Order of two Bloch levels at Γ in a tetragonal lattice with space group P4̄m2

A particle in the infinite continuum has H = −∇² + V, with

V = 0.5 C₁ + 0.3 C₂ + 0.2 C₃
C₁ = cos z
C₂ = cos x + cos y
C₃ = cos x sin z − cos y sin z

The coordinates are the phases bᵢ·r of the cell's reciprocal basis, so ∇² = ∂x² + ∂y² + 0.75∂z², with energies in units of ħ²b₁²/2m. Reciprocal vectors G = (h, j, l) have integer entries, and |G|² = h² + j² + 0.75l².

At Bloch vector k = (0, 0, 0), sector A is even under (x, y, z) → (−x, y, z), and odd under (−y, x, −z). Sector B is even under (−x, y, z) and (−y, −x, −z). Bound their lowest levels, E_A and E_B, and Δ = E_B − E_A.

Bounds are rounded outwards (lower ones down, upper ones up). Percentages, and bounds on Δ for this V, come from the printed numbers.

Term by term V ≥ −(0.5×1 + 0.3×2 + 0.2×2) = −1.5, and subdividing the cell proves V ≥ v = −1.11.

Sector A has symmetrized waves of kinetic energy 0.75, 1, 1.75, …, of which ten are needed.

function | kinetic energy t | mean square
f₁ = sin z | 0.75 | 1/2
f₂ = cos x − cos y | 1 | 1
f₃ = cos x sin z + cos y sin z | 1.75 | 1/2
f₄ = cos x cos y sin z | 2.75 | 1/8
f₅ = sin 2z | 3 | 1/2
f₆ = cos 2x − cos 2y | 4 | 1
f₇ = cos x cos 2z − cos y cos 2z | 4 | 1/2
f₈ = cos x sin 2z + cos y sin 2z | 4 | 1/2
f₉ = cos 2x sin z + cos 2y sin z | 4.75 | 1/2
f₁₀ = cos 2x cos 2z − cos 2y cos 2z | 7 | 1/2

C₁f₁ = (1/2) f₅
C₂f₁ = f₃
C₃f₁ = (1/2) f₂ − (1/2) f₇
Vf₁ = 0.1 f₂ + 0.3 f₃ + 0.25 f₅ − 0.1 f₇
C₁f₃ = (1/2) f₈
C₂f₃ = f₁ + 2 f₄ + (1/2) f₉
C₃f₃ = (1/4) f₆ − (1/4) f₁₀
Vf₃ = 0.3 f₁ + 0.6 f₄ + 0.05 f₆ + 0.25 f₈ + 0.15 f₉ − 0.05 f₁₀

So f₁ has energy θ = 0.75, and squared couplings (after normalization) w₂ = 0.1²×2 = 0.02, w₃ = 0.3² = 0.09, w₅ = 0.25² = 0.0625 and w₇ = 0.1² = 0.01. Orthogonal to f₁ and f₃, H ≥ t + v ≥ 1 − 1.11 = −0.11. So E = −0.135 is a lower bound if the Schur complement of H − E on f₁ and f₃ is nonnegative. Each other function lowers that by at most the product of its couplings over t + v − E, which leaves 1/2 × [[a, b], [b, c]], with
a = 0.885 − 0.02/0.025 − 0.0625/2.025 − 0.01/3.025 ≥ 0.0508
c = 1.885 − 0.09/1.775 − 0.0675/3.025 − 0.0225/3.775 − 0.0025/6.025 ≥ 1.8056
b = 0.3
As a > 0 and ac ≥ b², E_A ≥ −0.135. From above, f₁ + u f₃ has energy (0.75 + 0.6 u + 1.75 u²)/(1 + u²), and u = −0.28 gives E_A ≤ 0.667.

Sector B starts at t = 0, 0.75, 1, …, of which seven are needed.

function | t | mean square
g₁ = 1 | 0 | 1
g₂ = cos z | 0.75 | 1/2
g₃ = cos x + cos y | 1 | 1
g₄ = cos x cos z + cos y cos z | 1.75 | 1/2
g₅ = cos x sin z − cos y sin z | 1.75 | 1/2
g₆ = cos 2z | 3 | 1/2
g₇ = cos x sin 2z − cos y sin 2z | 4 | 1/2

C₁g₁ = g₂
C₂g₁ = g₃
C₃g₁ = g₅
Vg₁ = 0.5 g₂ + 0.3 g₃ + 0.2 g₅
C₁g₂ = (1/2) g₁ + (1/2) g₆
C₂g₂ = g₄
C₃g₂ = (1/2) g₇
Vg₂ = 0.25 g₁ + 0.3 g₄ + 0.25 g₆ + 0.1 g₇

Here θ = 0, and w₂ = 0.5²/2 = 0.125, w₃ = 0.3² = 0.09 and w₅ = 0.2²/2 = 0.02. Keeping g₁ and g₂, with E = −0.424 below 1 − 1.11:
a = 0.424 − 0.09/0.314 − 0.02/1.064 ≥ 0.1185
c = 0.587 − 0.045/1.064 − 0.03125/2.314 − 0.005/3.314 ≥ 0.5296
b = 0.25
As a > 0 and ac ≥ b², E_B ≥ −0.424. From above, g₁ + u g₂ has energy (0.5 u + 0.375 u²)/(1 + 0.5 u²), and u = −0.56 gives E_B ≤ −0.140.

So far −1.091 ≤ Δ ≤ −0.005, which already puts B lower. Now let P project on a sector's n functions of least kinetic energy, listed above or not. Ritz's upper bound ignores the rest. Schur's lower bound keeps the couplings to them, but lowers V to −1.11 among them. Aronszajn's lowers W = V + 1.11 ≥ 0 to WP(PWP)⁻¹PW, and also bounds the second level, which Temple's inequality needs.

sector | n | Ritz (upper) | Schur | Aronszajn | Temple | (upper − best lower)/splitting | time
A | 1 | 0.75 | −0.14 | −0.12 | no bound | 107% | 5 ms
A | 4 | 0.603 | 0.555 | 0.558 | 0.339 | 5.5% | 5 ms
A | 9 | 0.5755 | 0.5736 | 0.5737 | 0.5565 | 0.22% | 5 ms
A | 20 | 0.5741233 | 0.5741169 | 0.5741170 | 0.5739685 | 0.00078% | 5 ms
B | 1 | 0.00 | −0.64 | −0.53 | no bound | 65% | 4 ms
B | 3 | −0.205 | −0.277 | −0.261 | −0.295 | 6.9% | 4 ms
B | 7 | −0.2341 | −0.2392 | −0.2390 | −0.2470 | 0.60% | 4 ms
B | 17 | −0.237729 | −0.237752 | −0.237752 | −0.237870 | 0.0028% | 5 ms
B | 38 | −0.23774836 | −0.23774839 | −0.23774839 | −0.23774870 | 3.7×10⁻⁶% | 7 ms

Hence −0.81187169 ≤ Δ ≤ −0.81186536, and B is lower. Among all the levels at this k (uncertified), E_A is band 2 and E_B is band 1.

First-order perturbation theory gives Δ = −0.75. Second order gives 0.75 − 0.02/0.25 − 0.09/1 − 0.0625/2.25 − 0.01/3.25 ≈ 0.549 for A, which is provably too low, by about 3.1% of |Δ|. For B it gives 0 − 0.125/0.75 − 0.09/1 − 0.02/1.75 ≈ −0.268, which is provably too low, by about 3.7% of |Δ|.

By Hellmann–Feynman, ⟨C⟩ is a level's slope in that term's amplitude. Every term has mean 0 in f₁ and g₁. The means in the converged states are uncertified, and the last column is proved.

term | mean in state A | in state B | Δ without the term
C₁ | −0.16 | −0.50 | [−0.710, −0.709]
C₂ | −0.42 | −0.55 | [−0.788, −0.787]
C₃ | −0.53 | −0.08 | [−0.866, −0.865]